Driven Jaynes–Cummings model with a Stark term: lowest level of a sector

A doublet (σz = ±1, σ₊ = σ₋† = |↑⟩⟨↓|) couples to an untruncated oscillator a. In units of a's quantum,
H = a†a + σz − 0.5σz a†a + 0.8(aσ₊ + a†σ₋) + 0.5(σ₊ + σ₋).
Enclose the lowest energy E among the states that H connects to |0,↓⟩ (no quanta).

Bounds are rounded outwards (lower ones down, upper ones up). Gaps, misses and percentage errors come from the printed numbers.

aσ₊ annihilates |0,↓⟩, and σ₊ and a†σ₋ alternately generate |0,↓⟩, |0,↑⟩, |1,↓⟩, |1,↑⟩, |2,↓⟩, …. In this chain d(n) = ⟨n|H|n⟩ and β(n) = ⟨n−1|H|n⟩², counting sites from 0.
|j,↓⟩: d(2j) = j − 1 + 0.5j = 1.5j − 1, β(2j) = 0.64j.
|j,↑⟩: d(2j+1) = j + 1 − 0.5j = 0.5j + 1, β(2j+1) = 0.25.
Thus d = −1, 1, 0.5, 1.5, 2, 2, 3.5, 2.5, … and β = 0, 0.25, 0.64, 0.25, 1.28, 0.25, 1.92, 0.25, ….

For any weight q > 0, a link can lower the energy by at most qψ(n)² + (β/q)ψ(n−1)², by a completed square. So H ≥ diag R, with R(n) = d(n) − q(n) − β(n+1)/q(n+1) and q(0) = 0. The weights q(2j) = 1.25j and q(2j+1) = 1.25 give
R(2j) = 1.5j − 1 − 1.25j − 0.2 = 0.25j − 1.2,
R(2j+1) = 0.5j + 1 − 1.25 − 0.512 = 0.5j − 0.762.
So R = −1.2, −0.762, −0.95, −0.262, −0.7, … and E ≥ R(0) = −1.2.

Now keep sites 0 to 4 exact. Beyond site 4, R(n) ≥ R(6) = −0.45 ≥ x = −1.1449, so there the pivots of H − x, eliminated inwards by p(n) = d(n) − x − β(n+1)/p(n+1), are at least q(n). From q(5) = 1.25, rounding down:
p(4): 3.1449 − 0.25/1.25 → 2.9449
p(3): 2.6449 − 1.28/2.9449 → 2.2102
p(2): 1.6449 − 0.25/2.2102 → 1.5317
p(1): 2.1449 − 0.64/1.5317 → 1.727
p(0): 0.1449 − 0.25/1.727 → 0.0001
All are positive, so E ≥ −1.1449. The state ψ = (100, −29, 15, −3, 1) has Σψ² = 11076 and Σdψ² = −10000 + 841 + 112.5 + 13.5 + 2 = −9031, and the links subtract 2(2900√0.25 + 435√0.64 + 45√0.25 + 3√1.28) ≥ 3647.7, so ⟨H⟩ ≤ (−9031 − 3647.7)/11076 ≤ −1.1447.

The coupling lowers the level by S = d(0) − E ≈ 0.145. Each row is a separate certificate, whose pivots keep more digits than the worked ones.
last site kept | lower (pivots) | upper (chain cut there) | gap/S | time
1 | −1.153 | −1.118 | 0.24 | 3 ms
2 | −1.1467 | −1.1426 | 0.028 | 2 ms
3 | −1.14486 | −1.14438 | 0.0033 | 4 ms
4 | −1.144767 | −1.144737 | 2.1e-4 | 3 ms
5 | −1.1447510 | −1.1447487 | 1.6e-5 | 3 ms
6 | −1.144750595 | −1.144750505 | 6.2e-7 | 3 ms

The bound −1.2 misses by 38% of S, of which 71% is ⟨R⟩ − R(0) and 29% the dropped squares. Uncertified, ⟨a†a⟩ ≈ 0.0220 and ⟨σz⟩ ≈ −0.847.

Second-order perturbation theory about site 0 gives −1 − 0.25/2 ≈ −1.12500, which is too high by 14% of S. Fourth order adds (0.25/2²)(0.25/2 − 0.64/1.5) ≈ −0.01885, and the sum, −1.14385, is too high by 0.62% of S.

With the couplings scaled by λ, new round weights, and the miss and S taken from each row's upper bound:
λ | bound from the least R | E | its miss/S
0.25 | −1.01250 | [−1.00789, −1.00788] | 59%
0.5 | −1.0500 | [−1.0325, −1.0324] | 54%
1.5 | −1.4500 | [−1.3807, −1.3806] | 18%
2 | −2.048 | [−1.781, −1.780] | 34%
3 | −3.740 | [−3.008, −3.007] | 37%